Masses 1, 5 and 10 with charges 3, 1 and 2 in a 3D trap, at coupling 0.2

In the 3D continuum (ħ = 1), with no exchange symmetry imposed,
H = p₁²/2 + p₂²/10 + p₃²/20 + 3r₁²/2 + r₂²/2 + r₃² + 0.6/r₁₂ + 1.2/r₁₃ + 0.4/r₂₃.
Bound the lowest energy E.

Final and intermediate bounds are rounded outwards (lower ones down, upper ones up), with their coefficients rounded in the safe direction. Gaps come from the printed bounds.

1. No repulsion. Dropping the positive repulsion leaves independent oscillators, so E ≥ (3/2)(√3 + √5/5 + √5/5) ≥ 3.939.

2. Tangents. By convexity in r², g/r ≥ 3g/(2d) − gr²/(2d³):
d = 1.4: 0.6/r₁₂ ≥ 0.6428 − 0.219r₁₂²/2
d = 1.3: 1.2/r₁₃ ≥ 1.3846 − 0.547r₁₃²/2
d = 1.2: 0.4/r₂₃ ≥ 0.5 − 0.232r₂₃²/2
The potential is then at least 2.5274 + Σ Kᵢⱼrᵢ·rⱼ/2, with K = [2.234, 0.219, 0.547; 0.219, 0.549, 0.232; 0.547, 0.232, 1.221].

3. A sum of squares. For symmetric B and the mass matrix M, Σ ‖(∇ⱼ + (Br)ⱼ)ψ‖²/(2mⱼ) ≥ 0 says that the kinetic energy plus r·BM⁻¹Br/2 is at least (3/2)Σ Bᵢᵢ/mᵢ. B = [1.48, 0.12, 0.3; 0.12, 1.59, 0.3; 0.3, 0.3, 3.31] leaves
K − BM⁻¹B = [0.03172, −0.00576, −0.0035; −0.00576, 0.01998, 0.0013; −0.0035, 0.0013, 0.01739],
which is diagonally dominant, hence nonnegative. Dropping it, E ≥ 2.5274 + (3/2)(1.48 + 1.59/5 + 3.31/10) ≥ 5.720.

4. A Gaussian trial state. In exp(−r·Cr/20), ⟨pᵢ²⟩ = 0.15Cᵢᵢ, and each Cartesian component has the covariance 5C⁻¹. A component of rᵢⱼ has the variance σ² = 5(C⁻¹ᵢᵢ + C⁻¹ⱼⱼ − 2C⁻¹ᵢⱼ), and ⟨1/rᵢⱼ⟩ = √(2/π)/σ. Take C = [14, 1, 4; 1, 15, 3; 4, 3, 31], whose leading minors are 14, 209, 6137, with C⁻¹ = [456, −19, −57; −19, 418, −38; −57, −38, 209]/6137.
Kinetic energy: 0.075(14 + 15/5 + 31/10) = 1.5075
Trap: (15/2)(3·456 + 418 + 2·209)/6137 ≤ 2.6935
Repulsion: √(2454.8/π)·(0.6/√912 + 1.2/√779 + 0.4/√703) ≤ 2.1790
So E ≤ 1.5075 + 2.6935 + 2.1790 = 6.38.

Result: 5.720 ≤ E ≤ 6.38. The gap is 27.0% of the trial energy's rise above step 1, 2.441.

Second case. With no exchange symmetry imposed,
H = p₁²/2 + p₂²/10 + p₃²/20 + 3r₁²/2 + r₂²/2 + r₃² + 1.5/r₁₂ + 3/r₁₃ + 1/r₂₃.

1. No repulsion. As in the last case.

2. Tangents. By convexity in r², g/r ≥ 3g/(2d) − gr²/(2d³):
d = 1.6: 1.5/r₁₂ ≥ 1.4062 − 0.367r₁₂²/2
d = 1.5: 3/r₁₃ ≥ 3 − 0.889r₁₃²/2
d = 1.5: 1/r₂₃ ≥ 1 − 0.297r₂₃²/2
The potential is then at least 5.4062 + Σ Kᵢⱼrᵢ·rⱼ/2, with K = [1.744, 0.367, 0.889; 0.367, 0.336, 0.297; 0.889, 0.297, 0.814].

3. A sum of squares. B = [1.3, 0.23, 0.58; 0.23, 1.13, 0.38; 0.58, 0.38, 2.09] leaves
K − BM⁻¹B = [0.00978, −0.00602, −0.0037; −0.00602, 0.01328, −0.0017; −0.0037, −0.0017, 0.01191],
which is diagonally dominant, hence nonnegative. Dropping it, E ≥ 5.4062 + (3/2)(1.3 + 1.13/5 + 2.09/10) ≥ 8.008.

4. A Gaussian trial state. Take C = [13, 2, 6; 2, 11, 4; 6, 4, 21], whose leading minors are 13, 139, 2411, with C⁻¹ = [215, −18, −58; −18, 237, −40; −58, −40, 139]/2411.
Kinetic energy: 0.075(13 + 11/5 + 21/10) = 1.2975
Trap: (15/2)(3·215 + 237 + 2·139)/2411 ≤ 3.6085
Repulsion: √(964.4/π)·(1.5/√488 + 3/√470 + 1/√456) ≤ 4.4348
So E ≤ 1.2975 + 3.6085 + 4.4348 ≤ 9.341.

Result: 8.008 ≤ E ≤ 9.341. The gap is 24.7% of the trial energy's rise above step 1, 5.402.

Third case. With no exchange symmetry imposed,
H = p₁²/2 + p₂²/10 + p₃²/20 + 3r₁²/2 + r₂²/2 + r₃² + 3/r₁₂ + 6/r₁₃ + 2/r₂₃.

1. No repulsion. Dropping the positive repulsion leaves independent oscillators, so E ≥ (3/2)(√3 + √5/5 + √5/5) ≥ 3.93.

2. Tangents. By convexity in r², g/r ≥ 3g/(2d) − gr²/(2d³):
d = 2: 3/r₁₂ ≥ 2.25 − 0.375r₁₂²/2
d = 1.9: 6/r₁₃ ≥ 4.736 − 0.875r₁₃²/2
d = 1.9: 2/r₂₃ ≥ 1.578 − 0.292r₂₃²/2
The potential is then at least 8.564 + Σ Kᵢⱼrᵢ·rⱼ/2, with K = [1.75, 0.375, 0.875; 0.375, 0.333, 0.292; 0.875, 0.292, 0.833].

3. A sum of squares. B = [1.3, 0.23, 0.56; 0.23, 1.14, 0.36; 0.56, 0.36, 2.2] leaves
K − BM⁻¹B = [0.01806, 0.0034, 0.00724; 0.0034, 0.00722, 0.00192; 0.00724, 0.00192, 0.00948],
which is diagonally dominant, hence nonnegative. Dropping it, E ≥ 8.564 + (3/2)(1.3 + 1.14/5 + 2.2/10) ≥ 11.18.

4. A Gaussian trial state. Take C = [12, 3, 7; 3, 8, 3; 7, 3, 16], whose leading minors are 12, 87, 1018, with C⁻¹ = [119, −27, −47; −27, 143, −15; −47, −15, 87]/1018.
Kinetic energy: 0.075(12 + 8/5 + 16/10) = 1.14
Trap: (15/2)(3·119 + 143 + 2·87)/1018 ≤ 4.966
Repulsion: √(407.2/π)·(3/√316 + 6/√300 + 2/√260) ≤ 7.278
So E ≤ 1.14 + 4.966 + 7.278 ≤ 13.39.

Result: 11.18 ≤ E ≤ 13.39. The gap is 23.4% of the trial energy's rise above step 1, 9.46.